Bottom of the lowest band, from local energies, in a rectangular lattice with plane group p2mm

A particle in the infinite continuum has H = −∇² + V, where

V = −1.5 C₁ + 1.5 C₂
C₁ = cos x
C₂ = cos x cos y

The coordinates are the phases bᵢ·r of the cell's reciprocal basis, so ∇² = ∂x² + 1.5∂y², with energies in units of ħ²b₁²/2m. Reciprocal vectors G = (h, j) have integer entries, and |G|² = h² + 1.5j². Bound the least energy E₀, which is measured from V's mean.

Bounds are rounded outwards (lower ones down, upper ones up). Percentages come from the printed numbers.

Term by term, V ≥ v = −(1.5×1 + 1.5×1) = −3. To improve on E₀ ≥ −3, write H = (∇ + ∇S)†·(∇ + ∇S) + ε, with S real and periodic. Here ε = V + ∇²S − |∇S|² is the local energy of exp(−S). The first term is nonnegative and annihilates exp(−S), so min ε ≤ E₀ ≤ max ε (Barta).

Build S from C₁ and C₂. Each symmetrized wave C below has −∇²C = tC, so its coefficient in ∇Cᵢ·∇Cⱼ is that in CᵢCⱼ times (tᵢ + tⱼ − t)/2.

wave | t | size at most
C₁ | 1 | 1
C₂ | 2.5 | 1
C₃ = cos y | 1.5 | 1
C₄ = cos 2x | 4 | 1
C₅ = cos 2x cos y | 5.5 | 1
C₆ = cos 2y | 6 | 1
C₇ = cos 2x cos 2y | 10 | 1

C₁² = 1/2 + (1/2) C₄, so |∇C₁|² = 1/2 − (1/2) C₄
C₁C₂ = (1/2) C₃ + (1/2) C₅, so ∇C₁·∇C₂ = (1/2) C₃ − (1/2) C₅
C₂² = 1/4 + (1/4) C₄ + (1/4) C₆ + (1/4) C₇, so |∇C₂|² = 5/8 + (1/8) C₄ − (1/8) C₆ − (5/8) C₇

For S = s₁C₁ + s₂C₂, ε has mean −0.5 s₁² − 0.625 s₂², and its terms include C₁ times −1.5 − s₁ and C₂ times 1.5 − 2.5 s₂.

The coefficients −1.5 and 0.6 would make ∇²S cancel V. Tuned for a term-by-term estimate, S = 0.6 C₂ gives
ε = −0.225 − 1.5 C₁ − 0.045 C₄ + 0.045 C₆ + 0.225 C₇.
The waves add up to at most 1.815 in size, so E₀ ≥ −2.04.

Tuned for the true minimum, S = −0.51 C₁ + 0.49 C₂ gives
ε = −0.2801125 − 0.99 C₁ + 0.275 C₂ + 0.2499 C₃ + 0.1000375 C₄ − 0.2499 C₅ + 0.0300125 C₆ + 0.1500625 C₇.
At (0, π/2), ε ≈ −1.35, and subdivision proves −1.41 ≤ ε ≤ 1.3 everywhere.

Since min ε is concave in S, it can be maximized numerically, and then proved by subdivision. The listed waves join S in order of their terms' sizes in the last ε above. The shortfall is measured from the upper end of −1.06132 ≤ E₀ ≤ −1.06131, which Ritz's method and a Schur complement give in 511 fully symmetric functions (the ground state is positive, so it has that symmetry).

waves in S | rounded coefficients of C₁, C₂ | E₀ ≥ | relative shortfall | time
C₁ and C₂ | −0.52, 0.50 | −1.402 | 32% | 25 ms
+ C₃, C₅ | −0.90, 0.45 | −1.209 | 14% | 26 ms
+ C₄, C₆, C₇ | −1.0, 0.32 | −1.123 | 5.8% | 25 ms
+ 7 more from the previous row's ε | −1.1, 0.36 | −1.080 | 1.8% | 0.1 s
+ 14 more from the previous row's ε | −1.2, 0.40 | −1.0642 | 0.27% | 0.7 s

Add one wave to C₁ and C₂ and optimize again. C₃ with a rounded coefficient of 0.38 gives E₀ ≥ −1.274 (removing 38% of the shortfall), C₄ with 0.055 gives −1.370 (9.4%), C₅ with −0.066 gives −1.292 (32%), C₆ with −0.024 gives −1.383 (5.6%) and C₇ with 0.026 gives −1.279 (36%).

Second-order perturbation theory gives −1.5²×(1/2)/1 − 1.5²×(1/4)/2.5 ≈ −1.350, which is provably too low, by about 27% of |E₀|.